Handy–Bessis bounds for a symmetric top in the potential 20 cos θ − 2 cos²θ, with M = 1 and K = 2

A symmetric top, whose axis is at an angle θ to a field, has H = J² + V with V = 20 cos θ − 2 cos²θ. Energies are in units of the rotational constant B, and leave out the constant (A − B)K². The angular momentum is M = 1 about the field and K = 2 about the axis, and J is not truncated. Bound the lowest level of this sector, E₀.

Bounds, including derived ones, are rounded outwards (lower ones down, upper ones up). Widths and widening factors come from the printed numbers, and keep two significant digits.

Let z = cos θ, with a prime for d/dz. The lowest state has no node, so μₜ = ∫zᵗ Gψ dz, with G = (1 − z)^(1/2) (1 + z)^(3/2), are the moments of a positive measure. For a test function Gh, (H − E)Gh = GR with
  R = (z² − 1)h″ + (6z − 2)h′ + (−2z² + 20z + 6 − E)h.
At E = E₀, ∫GRψ dz = 0. Taking h = zᵗ gives
  −2μₜ₊₂ + 20μₜ₊₁ + [(t + 2)(t + 3) − E]μₜ − 2tμₜ₋₁ − t(t − 1)μₜ₋₂ = 0
With μ₀ = 1, in terms of E and μ₁,
  μ₂ = 3 − 0.5E + 10μ₁
  μ₃ = 29 − 5E + 106μ₁ − 0.5Eμ₁
  μ₄ = 319 − 56.5E + 0.25E² + 1158μ₁ − 10Eμ₁
  μ₅ = 3616 − 653E + 5E² + 13137μ₁ − 160.5Eμ₁ + 0.25E²μ₁
  μ₆ = 42725 − 7853E + 83.5E² − 0.125E³ + 155204μ₁ − 2392Eμ₁ + 7.5E²μ₁

Their Hankel matrix must be positive, also when weighted by 1 − z². For instance,
  μ₂ − μ₁² = 3 − 0.5E + 10μ₁ − μ₁² ≥ 0
  μ₂μ₄ − μ₃² = 116 − 39E + 4E² − 0.125E³ + 516μ₁ − 85Eμ₁ + 2.5E²μ₁ + 344μ₁² + 6Eμ₁² − 0.25E²μ₁² ≥ 0
Where that fails, some h has R > 0, which the integral above forbids at E₀. At E = 2.8,
  h = z⁴ − z³ + z² − 0.8z + 0.35
  h′ = 4z³ − 3z² + 2z − 0.8
  h″ = 12z² − 6z + 2
  R = −2z⁶ + 22z⁵ + 17.2z⁴ − 13.6z³ − 5.5z² + 1.64z + 0.72
R is positive for −1 < z < 1, with minimum 0.18 at z ≈ −0.316. As h > 0 too, the local energy E + R/h exceeds E, and E₀ > 2.8 (Barta).
At E = 3.83,
  h = z⁶ − 2z⁵ + 4z⁴ − 7z³ + 8.4z² − 6.14z + 2.087
  h′ = 6z⁵ − 10z⁴ + 16z³ − 21z² + 16.8z − 6.14
  h″ = 30z⁴ − 40z³ + 48z² − 42z + 16.8
  R = −2z⁸ + 24z⁷ + 20.17z⁶ − 22.34z⁵ − 14.12z⁴ + 5.09z³ + 2.854z² − 0.0238z + 0.00879
R is positive for −1 < z < 1, with minimum 0.0087 at z ≈ 0.00412. Also h > 0, so E₀ > 3.83.
At E = 4.4,
  h = −z⁴ + 3z³ − 3.6z² + 2.7z − 0.87
  h′ = −4z³ + 9z² − 7.2z + 2.7
  h″ = −12z² + 18z − 7.2
  R = 2z⁶ − 26z⁵ + 29.6z⁴ + 7.4z³ − 6.42z² − 0.48z + 0.408
R is positive for −1 < z < 1, with minimum 0.055 at z ≈ −0.340. Here h changes sign at z ≈ 0.637. Kept only where h < 0, so that hR < 0, the test function is a trial state of energy below E, so E₀ < 4.4.
At E = 3.88,
  h = −z⁶ + 3z⁵ − 6z⁴ + 10.2z³ − 12.2z² + 8.98z − 3
  h′ = −6z⁵ + 15z⁴ − 24z³ + 30.6z² − 24.4z + 8.98
  h″ = −30z⁴ + 60z³ − 72z² + 61.2z − 24.4
  R = 2z⁸ − 26z⁷ + 3.88z⁶ + 27.96z⁵ − 0.32z⁴ − 7.536z³ − 0.264z² + 0.5176z + 0.08
R is positive for −1 < z < 1, with minimum 0.011 at z ≈ 0.428. Here h < 0, so the local energy E + R/h is below E, and E₀ < 3.88.
The table has the best bounds found as more moments are used, each with an exactly checked h. Diagonalization guides the search for E. The interval's width is relative to the first excitation energy in this sector, E₁ − E₀ ≈ 9.80.

moments up to | matrix size | E₀ | width | seconds
z² | 2 | [−16.1, 24.2] | 4.1 | 0.03
z⁴ | 3 | [−2.9, 8.4] | 1.2 | 0.03
z⁶ | 4 | [3.1, 4.24] | 0.12 | 0.03
z⁸ | 5 | [3.839, 3.876] | 0.0038 | 0.04
z¹⁰ | 6 | [3.86161, 3.86220] | 6.0×10⁻⁵ | 0.05
z¹² | 7 | [3.8619486, 3.8619544] | 5.9×10⁻⁷ | 0.05
z¹⁴ | 8 | [3.86195185, 3.86195190] | 5.1×10⁻⁹ | 0.06

With moments up to z⁸: leaving out the matrix weighted by 1 − z² widens the interval to [−262.0, 10.0], by a factor of 7400.

Perturbation theory about the free top multiplies its lowest state by 1 + h₁ + h₂ + …, with
  h₁ = (−68z + 3z²)/21
  h₂ = (−13094z + 83910z² − 7154z³ + 147z⁴)/18522
Its partial sums, of the terms as rounded, compare with the best bounds on E₀ as follows.

order | energy term | sum | (sum − nearer bound)/(E₁ − E₀)
0 and 1 | 256/21 ≈ 12.190 | 12.190 | 0.85
2 | −70816/9261 ≈ −7.647 | 4.543 | 0.069
3 | ≈ −4.889 | −0.346 | −0.43
4 | ≈ 0.552 | 0.206 | −0.37
5 | ≈ 6.504 | 6.710 | 0.29
6 | ≈ 6.505 | 13.215 | 0.95

Let E* be the lowest level for M = 2. With test functions (1 + z)² h,
  R = (z² − 1)h″ + (6z − 4)h′ + (−2z² + 20z + 6 − E)h
  −2μₜ₊₂ + 20μₜ₊₁ + [(t + 2)(t + 3) − E]μₜ − 4tμₜ₋₁ − t(t − 1)μₜ₋₂ = 0
  μ₂ = 3 − 0.5E + 10μ₁
  μ₃ = 28 − 5E + 106μ₁ − 0.5Eμ₁
  μ₄ = 309 − 56.5E + 0.25E² + 1156μ₁ − 10Eμ₁
At E = 9.55,
  h = z⁶ − 3z⁵ + 5.7z⁴ − 9z³ + 10.3z² − 7.2z + 2.29
  h′ = 6z⁵ − 15z⁴ + 22.8z³ − 27z² + 20.6z − 7.2
  h″ = 30z⁴ − 60z³ + 68.4z² − 54z + 20.6
  R = −2z⁸ + 26z⁷ − 8.95z⁶ − 31.35z⁵ + 14.365z⁴ + 5.15z³ − 1.345z² − 0.24z + 0.0705
R is positive for −1 < z < 1, with minimum 0.022 at z ≈ 0.192. Also h > 0, so E* > 9.55.
At E = 9.66,
  h = −z⁶ + 4z⁵ − 9z⁴ + 14.7z³ − 16.82z² + 11.803z − 3.718
  h′ = −6z⁵ + 20z⁴ − 36z³ + 44.1z² − 33.64z + 11.803
  h″ = −30z⁴ + 80z³ − 108z² + 88.2z − 33.64
  R = 2z⁸ − 28z⁷ + 35.66z⁶ − 0.04z⁵ − 13.42z⁴ + 2.992z³ + 1.1772z² − 0.38098z + 0.03588
R is positive for −1 < z < 1, with minimum 0.0089 at z ≈ 0.146. Here h < 0, so the local energy E + R/h is below E, and E* < 9.66.
Moments up to z¹⁴ put E* in [9.62888857, 9.62888867], and E* − E₀ in [5.76693667, 5.76693682].